Ground-state energy of soft matter in 8 dimensions with the flat-topped repulsion exp(−(r/1.2)⁶)

Identical classical particles lie in 8 dimensions at mean density 1, with the pair energy v(r) = exp(−(r/1.2)⁶). They may coincide. Bound e₀, the infimum of the energy per particle e over all periodic configurations, with any cell and any number of particles in it.

Bounds are rounded outwards (lower ones down, upper ones up). Unless stated otherwise, gaps come from the printed bounds, and shares of the gap are rounded so that they add up.

Poisson summation gives, for any smooth and rapidly falling radial h,
e = [ĥ(0) − h(0)]/2 + ½ Σ n (v − h)(r) + ½ Σ m ĥ(k),
where n is the mean number of partners at distance r, m ≥ 0 is the Bragg intensity at |k| > 0 (1 for each reciprocal vector of a lattice), and transforms use exp(−2πik·x). The first term is Cohn and Kumar's bound if h ≤ v and ĥ ≥ 0. Numerically v̂(0) = 20.78, and v̂ dips to −0.16 at k = 1.10, so h = v isn't allowed. The E₈ crystal has its first Bragg shell at 1.414, and putting that at the dip would take (1.414/1.10)⁸ = 7.5 particles per site.

The best trial crystal from a wider scan, and four of its rivals, with each pair on a site costing v(0) = 1. Both v and e use the unrounded r, and e covers all shells, with the tail bounded.
crystal | per site | first three r (n) on other sites | v(r) | e, at most
E₈ | 4 | 1.682 (960), 2.378 (8640), 2.913 (26880) | 0.000512, <10⁻¹², <10⁻¹² | 1.7456
E₈ | 3 | 1.622 (720), 2.294 (6480), 2.81 (20160) | 0.00223, <10⁻¹², <10⁻¹² | 1.802
E₈ | 5 | 1.729 (1200), 2.446 (10800), 2.995 (33600) | 0.000129, <10⁻¹², <10⁻¹² | 2.078
E₈ | 6 | 1.769 (1440), 2.502 (12960), 3.064 (40320) | 3.46×10⁻⁵, <10⁻¹², <10⁻¹² | 2.525
E₈ | 7 | 1.804 (1680), 2.551 (15120), 3.124 (47040) | 9.83×10⁻⁶, <10⁻¹², <10⁻¹² | 3.01
Thick alternating slabs of two crystals do better: E₈ with 4 per site (volume 0.93 per particle, e ≤ 1.86691) and E₈ with 3 per site (volume 1.12 per particle, e ≤ 1.46631). The lever rule gives them 12/19 and 7/19 of the particles, so e₀ ≤ 1.7194.

A certificate of degree 3. With x = 0.8πr² and y = πk²/0.8, the transform takes x, x², x³ times e⁻ˣ to 4 − y, 20 − 10y + y², 120 − 90y + 18y² − y³ times 0.8^(−4) e⁻ʸ. So
h = (0.99 + 0.0572x + 0.138x² − 0.0216x³) e⁻ˣ has
ĥ = 0.8^(−4) (1.3868 + 0.5068y − 0.2508y² + 0.0216y³) e⁻ʸ.
Interval arithmetic proves h ≤ v and ĥ ≥ 0. It's nearly tight at r = 0 (v = 1.000, h = 0.9900), r = 1.68 (v = 0.0005370, h = 0.0005232) and k = 1.29 (ĥ = 5.8×10⁻⁵). With ĥ(0) = 3.3857 it gives e₀ ≥ 1.19.

Higher degrees, verified in the same way, with the best of five widths. Gaps are relative to the upper bound. The shells (uncertified) are the first with a weight over 0.001 in the relaxed optimum, the cheapest n, m ≥ 0 that obey Poisson's formula to that degree. No configuration need have them.
degree | x/πr² | r (n) | k (m) | lower bound | gap | seconds (for that width)
3 | 0.8 | 0 (1.93), 1.685 (1113) | 1.288 (378) | 1.224 | 29% | 0.02
7 | 0.8 | 0 (2.43), 1.666 (924), 2.456 (1.49×10⁴) | 1.224 (267), 1.791 (3826) | 1.571 | 8.6% | 0.06
15 | 1 | 0 (2.53), 1.657 (854), 2.351 (8125) | 1.209 (242), 1.714 (2269) | 1.6836 | 2.1% | 0.08
27 | 0.8 | 0 (2.54), 1.656 (849), 2.343 (7661) | 1.208 (240), 1.708 (2165) | 1.6915 | 1.6% | 0.2
41 | 1 | 0 (2.54), 1.656 (849), 2.342 (7642) | 1.208 (240), 1.708 (2160) | 1.6918 | 1.6% | 0.3
So 1.6918 ≤ e₀ ≤ 1.7194.

The gap, from unrounded values, shell by shell in the best trial state (within a slab, m is multiplied by its density):
crystal, per site | shell | n or m | share of gap
E₈, 4 | r = 0 | 3 | under 0.1%
E₈, 4 | r = 1.667 | 960 | 16.3%
E₈, 4 | k = 1.2 | 258 | 3.4%
E₈, 4 | k = 1.697 | 2323 | 1.2%
E₈, 3 | r = 0 | 2 | under 0.1%
E₈, 3 | r = 1.646 | 720 | 9.2%
E₈, 3 | k = 1.215 | 214 | 1.5%
E₈, 3 | k = 1.719 | 1929 | 0.5%
The density difference between the slabs, which is intensity near k = 0, supplies 64.4%. Farther shells supply 3.5%.

The last h also proves e₀ ≥ 2.1918ρ − 0.5 at every density ρ. If no two particles are closer than r₀, h ≤ v is only needed beyond it, and degree 41 gives e ≥ 1.6980 for r₀ = 0.05, e ≥ 1.7164 for r₀ = 0.1 and e ≥ 1.7930 for r₀ = 0.2. So no configuration that keeps all particles 0.2 apart can reach e₀.